Three spinless fermions on a ring with a lattice of two wells

Three spinless fermions (ħ = m = 1) move in the continuum on a ring of circumference 6, with −3 ≤ x ≤ 3, in the potential v(x) = −0.5 cos(πx/1.5). They have the Rydberg-dressed repulsion w(r) = 0.5/[1 + r⁶] along the chord r = (6/π)|sin(πΔx/6)|. E is the lowest level without flux. What does a flux Φ of half a quantum do?

Bounds, including those on w and one-particle levels, are rounded outwards (lower ones down, upper ones up). Gaps come from the printed numbers.

The lowest one-particle levels are:
Φ | orbital | free wavenumber | energy to first order in v | certified at least
0 | 1 | 0 | 0 + 0 | −0.056
0 | 2, 3 | ±(1/3)π | 0.548 + 0 ± 0.250 | 0.284, 0.783
0 | 4, 5 | ±(2/3)π | 2.193 + 0 ± 0 | 2.183, 2.239
½ | 1, 2 | ±(1/6)π | 0.137 + 0 ± 0 | 0.064, 0.064
½ | 3, 4 | ±(1/2)π | 1.234 + 0 ± 0 | 1.275, 1.275
Dropping w gives E ≥ −0.056 + 0.284 + 0.783 = 1.011, and w ≥ w(6/π) ≥ 0.010 for each of three pairs raises that to 1.041.

A preliminary trial state gives E ≤ 1.27. Bazley's inequality w ≥ P[P(w + c)⁻¹P]⁻¹P − c holds for any projection P and shift c > 0. If P keeps the orbital products with energy under the cutoff 1.27 + 3c, all others stay at or above 1.27, and a finite matrix gives the bound. Projected singly, the pairs in the orbitals (1,2,3), even or odd under exchange, would trade means for harmonic means:
pair | number | ⟨w⟩ | 1/⟨1/(w + 0.3)⟩ − 0.3
(1,2) odd | 1 | 0.201 − 0.161 ≈ 0.040 | 0.031
(1,3) odd | 1 | 0.181 − 0.103 ≈ 0.078 | 0.054
(2,3) odd | 1 | 0.167 − 0.024 ≈ 0.143 | 0.105
First order is about 1.011 + 0.040 + 0.078 + 0.143 ≈ 1.272. The cutoff 2.17 keeps one state and gives 1.203. The best trial state's main configurations in the first eight orbitals have these uncertified weights.
orbitals | energy | in that matrix's lowest state | in the best trial state
(1,2,3) | −0.056 + 0.284 + 0.783 = 1.011 | 1.0000 | 0.9983
(1,4,5) | −0.056 + 2.183 + 2.239 = 4.366 | left out | 0.0014
all others | – | under 0.0005 | 0.0003

Rayleigh–Ritz gives upper bounds, and gaps are relative to w's effect, 0.258.
c | cutoff | states | lower | upper | gap | time
0.3 | 2.17 | 1 | 1.203 | 1.276 | 28% | 20 ms
0.5 | 2.77 | 3 | 1.228 | 1.276 | 19% | 20 ms
1.5 | 5.77 | 14 | 1.2644 | 1.2699 | 2.1% | 20 ms
3 | 10.27 | 38 | 1.26832 | 1.26860 | 0.11% | 30 ms
7 | 22.27 | 136 | 1.268494 | 1.268573 | 0.031% | 40 ms
15 | 46.27 | 448 | 1.2685511 | 1.2685543 | 0.0012% | 0.12 s
At the fixed cutoff 22.27, c = 0.35 gives 1.267739, c = 3.5 gives 1.268423, c = 7 gives 1.268494 and c = 7.7 gives only the omitted states' 22.27 − 3 × 7.7 = −0.83. Altogether 1.2685511 ≤ E ≤ 1.2685543.

The same method encloses the other state.
state | bound without w | main orbitals and weight | lower | upper | minus E
lowest level at Φ = ½ | 1.403 | degenerate | 1.6637059 | 1.6637089 | [0.3951516, 0.3951578]
The flux raises the ground state by between 0.3951516 and 0.3951578.

Other repulsions give:
w | ground state at Φ = 0 | at Φ = ½ | shift
0.05/[1 + r⁶] | [1.03854, 1.03855] | [1.43134, 1.43135] | [0.39279, 0.39281]
0.125/[1 + r⁶] | [1.07759, 1.07760] | [1.47081, 1.47082] | [0.39321, 0.39323]
0.25/[1 + r⁶] | [1.14202, 1.14204] | [1.53592, 1.53593] | [0.39388, 0.39391]
0.75/[1 + r⁶] | [1.39208, 1.39210] | [1.78840, 1.78842] | [0.39630, 0.39634]